TM gap above band 4 of a centred rectangular photonic crystal of square rods, with plane group c2mm

Light in the plane of an infinite crystal obeys −∇²E = (2πν)² εE, for the field perpendicular to the plane, where ν is 1 over the vacuum wavelength. The cell is spanned by perpendicular vectors of lengths 1 and 1.25, with the extra translation (1/2, 1/2). With centres in fractional coordinates, ε = 9 in squares of side 0.12 (parallel to the axes) centred at (1/4, 0) and (1/4, 1/2); ε = 9 in squares of side 0.06 (parallel to the axes) centred at (0, 0.3) and (0, 0.7); and ε = 1 elsewhere. Bound max ν₄(k) and min ν₅(k) over the Brillouin zone.

Bounds, including that on |k|, are rounded outwards (lower ones down, upper ones up). So are the percentages that bound gap/midgap, which come from the printed bounds on ν.

Wave vectors are listed in the reciprocal basis, so exp(2πi G·r) is periodic for integers G = (h, j) with h + j even, and |G|² = h² + 0.64j². The squares fill f = 4×0.12²/1.25 ≈ 0.04608 and 4×0.06²/1.25 ≈ 0.01152 of the cell. So ε has mean 1.461 and Fourier coefficients 8 × Σ f F S, where F is the product of sin x/x at x = π × side × each Cartesian component of G, and S is the mean of exp(−2πi G·r) over the centres. These are the first few, with each entry calculated from unrounded values:

G | G² | F | S | coefficient
(1, 1) | 1.64 | 0.962, 0.990 | 0, −0.309 | −0.028
(0, 2) | 2.56 | 0.940, 0.985 | 1, −0.809 | 0.273
(2, 0) | 4 | 0.908, 0.976 | −1, 1 | −0.245
(2, 2) | 6.56 | 0.854, 0.962 | −1, −0.809 | −0.386
(1, 3) | 6.76 | 0.849, 0.961 | 0, 0.809 | 0.072
(3, 1) | 9.64 | 0.788, 0.944 | 0, −0.309 | −0.027
(0, 4) | 10.24 | 0.774, 0.940 | 1, 0.309 | 0.312

Write [g] for a function's matrix in the kept plane waves. Ritz's method, with [ε], gives upper bounds. By Cauchy–Schwarz, multiplication by a positive g is at least the operator that is [1/g]⁻¹ on those waves and 0 on the rest. Apply that to g = c − ε, with a constant c > 9. The omitted waves then decouple and see ε = c. So replacing [ε] by c − [1/g]⁻¹ gives lower bounds, so long as each omitted wave has |k + G|² ≥ cν².

Symmetry and time reversal leave 1/4 of the zone, a quadrilateral with corners Γ = (0, 0), (0, 1), (41/50, 0) and (9/50, 1). There |k| ≤ 0.820, so c = (least omitted |G| − 0.820)²/1.5², rounded down, serves up to ν = 1.5. Where a coarse search puts the edges:

waves | next G² | c | ν₄ at Γ | ν₅ at Γ | time
17 | 9.64 | 2.32 | ≤ 1.095, no lower bound | ≤ 1.230, no lower bound | 4 ms
41 | 23.04 | 7.04 | ≤ 1.078, no lower bound | ≤ 1.220, no lower bound | 6 ms
131 | 66.56 | 23.9 | [1.022, 1.062] | [1.194, 1.209] | 35 ms
349 | 179.84 | 70.4 | [1.0517, 1.0569] | [1.2046, 1.2069] | 0.3 s

With 349 waves, the symmetry points and corners have:

k | vacuum ν² | ν₄ | ν₅
Γ | 0, 41/25 (×4) | [1.051, 1.057] | [1.204, 1.207]
(1/2, 1/2) | 0.41 (×2), 1.69 (×2), 2.41 (×2) | [0.963, 0.967] | [1.332, 1.336]
(0, 1) | 16/25 (×2), 1 (×2), 89/25 (×4) | [0.883, 0.887] | [1.404, 1.408]
(41/50, 0) | 0.67 (×3), 1.39, 3.23 (×2) | [0.923, 0.927] | [1.391, 1.395]

The quadratic form is convex in k. So on a triangle, the top Ritz value in the centre's four lowest states is greatest at a corner, and bounds ν₄ from above. Five triangles give ν₄ ≤ 1.1337:

corners | its ν there
Γ, (0, 1/2), (9/100, 1/2) | 1.1010, 0.9524, 0.9565
Γ, (1/2, 1/2), (9/50, 1) | 1.1304, 1.0252, 0.9775
Γ, (41/50, 0), (1/2, 1/2) | 1.1337, 1.0388, 0.9978
(0, 1/2), (0, 1), (9/100, 1/2) | 0.9494, 0.8889, 0.9584
(9/100, 1/2), (0, 1), (9/50, 1) | 0.9575, 0.8928, 0.9321

For ν₅, take the lower-bound form, replace it by its tangent in k at the centre, and add a large penalty, of rank four, on its own four lowest states there. The least eigenvalue is then at most ν₅², and concave in k, so it's least at a corner. Five triangles give ν₅ ≥ 1.0900, as the worst cell keeps the better bound that the same test gave on a larger cell, from which it was cut:

corners | its ν there | bound kept from a larger cell
Γ, (0, 1), (9/100, 1/2) | 1.1051, 1.3345, 1.3009 | –
Γ, (1/2, 1/2), (9/100, 1/2) | 1.1234, 1.2849, 1.2659 | –
Γ, (41/50, 0), (1/2, 1/2) | 1.0781, 1.2903, 1.2886 | 1.0900 on Γ, (41/50, 0), (9/50, 1)
(9/100, 1/2), (0, 1), (9/50, 1) | 1.2776, 1.3958, 1.3832 | –
(9/100, 1/2), (1/2, 1/2), (9/50, 1) | 1.2826, 1.2590, 1.3588 | –

Now bisect the worst cell repeatedly, each half keeping its parent's bound if that is better.

triangles | max ν₄ ≤ | min ν₅ ≥ | gap/midgap ≥ | time
2 + 2 | 1.1894 | 1.0539 | not proved | 0.2 s
5 + 5 | 1.1337 | 1.0900 | not proved | 0.5 s
20 + 20 | 1.0683 | 1.1971 | 11.3% | 2.2 s
80 + 80 | 1.0569 | 1.2046 | 13.0% | 9.5 s

So 1.0569 < ν < 1.2046 has no TM mode. Conversely ν₄ ≥ 1.0517 at Γ and ν₅ ≤ 1.2069 there too, which encloses both edges and limits the ratio to 13.8%. Before rounding, the cutoff's uncertainty in those two levels makes up nearly all of the enclosures' combined width. Those two Ritz states hold 44% and 18% of their electric energy where ε = 9.

TE modes fill this gap: band 4 runs from below 0.978 at (0, 1) to above 1.229 at Γ.

With 143 waves and other sizes:

side | max ν₄ | min ν₅
0.09, 0.03 | [1.186, 1.225] | [1.248, 1.260]
0.11, 0.05 | [1.065, 1.123] | [1.211, 1.230]
0.13, 0.07 | [0.954, 1.000] | [1.161, 1.184]
0.15, 0.09 | [0.867, 0.895] | [1.098, 1.125]

Raising ε anywhere lowers every frequency, so 1.123 < ν < 1.161 stays free of TM modes even if each side errs independently by up to 0.01.